Keeping one direction of a positive remainder for a Hulthén potential with exponential terms

(a) A particle in three dimensions has H = −∇² + V with V = −10/(e^r − 1) + 10e^(−r) − 4e^(−2r) (ħ²/2m = 1). E₀ is its lowest energy. Compare V with a solvable potential, then improve that bound by the Cauchy–Schwarz inequality.
(b) As in (a), with V = −10/(e^r − 1) + 10e^(−r) − 6e^(−2r).

Bounds are rounded outwards (lower ones down, upper ones up). Percentages come from the rounded numbers as printed.

(a) The ground state has no node, so work among s states. On u = rψ, with u(0) = 0, H acts as −u″ + Vu. Put z = 1 − e^(−r) ∈ (0, 1), so that z′ = 1 − z and V = −10/z + 16 − 2z − 4z².

With the Hulthén potential V₀ = −10/z, H₀ has levels eₙ = −(10 + (n + 1)²)²/(2n + 2)² while (n + 1)² < 10, and a continuum from −10. It has φ = z e^(−9r/2) at energy e₀ = −121/4 and a gap Δ = 18 above it. The remainder P = V − V₀ − 10 is nonnegative,
  V − V₀ − 10 = 6 − 2z − 4z² = (1 − z)(6 + 4z) ≥ 0
and dropping it gives E₀ ≥ −121/4 + 10 = −81/4.

Keep instead P ≥ |Pφ⟩⟨Pφ|/⟨P⟩ and H₀ ≥ e₀ + Δ(1 − |φ⟩⟨φ|). Their sum exceeds e₀ by at least the lower eigenvalue δ of a 2 × 2 matrix on the span of φ and Pφ, with trace Δ + ⟨P²⟩/⟨P⟩ and determinant Δ⟨P⟩. Averaging over the normalized φ², ⟨zⁿ⁺¹⟩/⟨zⁿ⟩ = (n + 3)/(n + 12), so ⟨z⟩ = 1/4, ⟨z²⟩ = 1/13, ⟨z³⟩ = 5/182 and ⟨z⁴⟩ = 1/91. Then
  ⟨P⟩ = ⟨6 − 2z − 4z²⟩ = 6 − 1/2 − 4/13 = 135/26
  ⟨P²⟩ = ⟨36 − 24z − 44z² + 16z³ + 16z⁴⟩ = 36 − 6 − 44/13 + 40/91 + 16/91 = 354/13
  trace = 18 + (354/13)/(135/26) = 1046/45 and determinant = 1215/13
so E₀ ≥ −81/4 + δ = −81/4 + 523/45 − √((523/45)² − 1215/13) > −15.0788. From above, φ itself gives E₀ ≤ −81/4 + 135/26 = −783/52 < −15.0576.

Take u = (1 − z/2)φ with φ = z e^(−4r), so that u′/φ = 1/z − 6 + 3z. Averaging over the normalized φ², ⟨zⁿ⁺¹⟩/⟨zⁿ⟩ = (n + 3)/(n + 11), so ⟨1/z²⟩ = 45, ⟨1/z⟩ = 5, ⟨z⟩ = 3/11, ⟨z²⟩ = 1/11, ⟨z³⟩ = 5/143 and ⟨z⁴⟩ = 15/1001. Then
  norm = ⟨1 − z + z²/4⟩ = 1 − 3/11 + 1/44 = 3/4
  kinetic = ⟨1/z² − 12/z + 42 − 36z + 9z²⟩ = 45 − 60 + 42 − 108/11 + 9/11 = 18
  potential = ⟨−10/z + 26 − 41z/2 + 2z² + 7z³/2 − z⁴⟩ = −50 + 26 − 123/22 + 2/11 + 35/286 − 15/1001 = −29331/1001
and E₀ ≤ (18 − 29331/1001)/(3/4) = −15084/1001 < −15.0689.

So −15.0788 ≤ E₀ ≤ −15.0689, a gap of 0.066% of the binding energy. Numerically (uncertified) E₀ ≈ −15.06953. On the same scale the lower bounds −20.2500 and −15.0788 miss it by 34% and 0.062%, and the upper bounds −15.0576 and −15.0689 by 0.079% and 0.0042%. The projection recovers 99.8% of what dropping P lost.

(b) Put z = 1 − e^(−r) ∈ (0, 1), so that z′ = 1 − z and V = −10/z + 14 + 2z − 6z².

With the Hulthén potential V₀ = −10/z, H₀ has levels eₙ = −(10 + (n + 1)²)²/(2n + 2)² while (n + 1)² < 10, and a continuum from −10. It has φ = z e^(−9r/2) at energy e₀ = −121/4 and a gap Δ = 18 above it. The remainder P = V − V₀ − 10 is nonnegative,
  V − V₀ − 10 = 4 + 2z − 6z² = (1 − z)(4 + 6z) ≥ 0
and dropping it gives E₀ ≥ −121/4 + 10 = −81/4.

Averaging over the normalized φ², ⟨zⁿ⁺¹⟩/⟨zⁿ⟩ = (n + 3)/(n + 12), so ⟨z⟩ = 1/4, ⟨z²⟩ = 1/13, ⟨z³⟩ = 5/182 and ⟨z⁴⟩ = 1/91. Then
  ⟨P⟩ = ⟨4 + 2z − 6z²⟩ = 4 + 1/2 − 6/13 = 105/26
  ⟨P²⟩ = ⟨16 + 16z − 44z² − 24z³ + 36z⁴⟩ = 16 + 4 − 44/13 − 60/91 + 36/91 = 1488/91
  trace = 18 + (1488/91)/(105/26) = 5402/245 and determinant = 945/13
so E₀ ≥ −81/4 + δ = −81/4 + 2701/245 − √((2701/245)² − 945/13) > −16.2146. From above, φ itself gives E₀ ≤ −81/4 + 105/26 = −843/52 < −16.2115.

So −16.2146 ≤ E₀ ≤ −16.2115, a gap of 0.019% of the binding energy. Numerically (uncertified) E₀ ≈ −16.21366. On the same scale the lower bounds −20.2500 and −16.2146 miss it by 25% and 0.0058%, and the upper by 0.013%. The projection recovers 99.98% of what dropping P lost.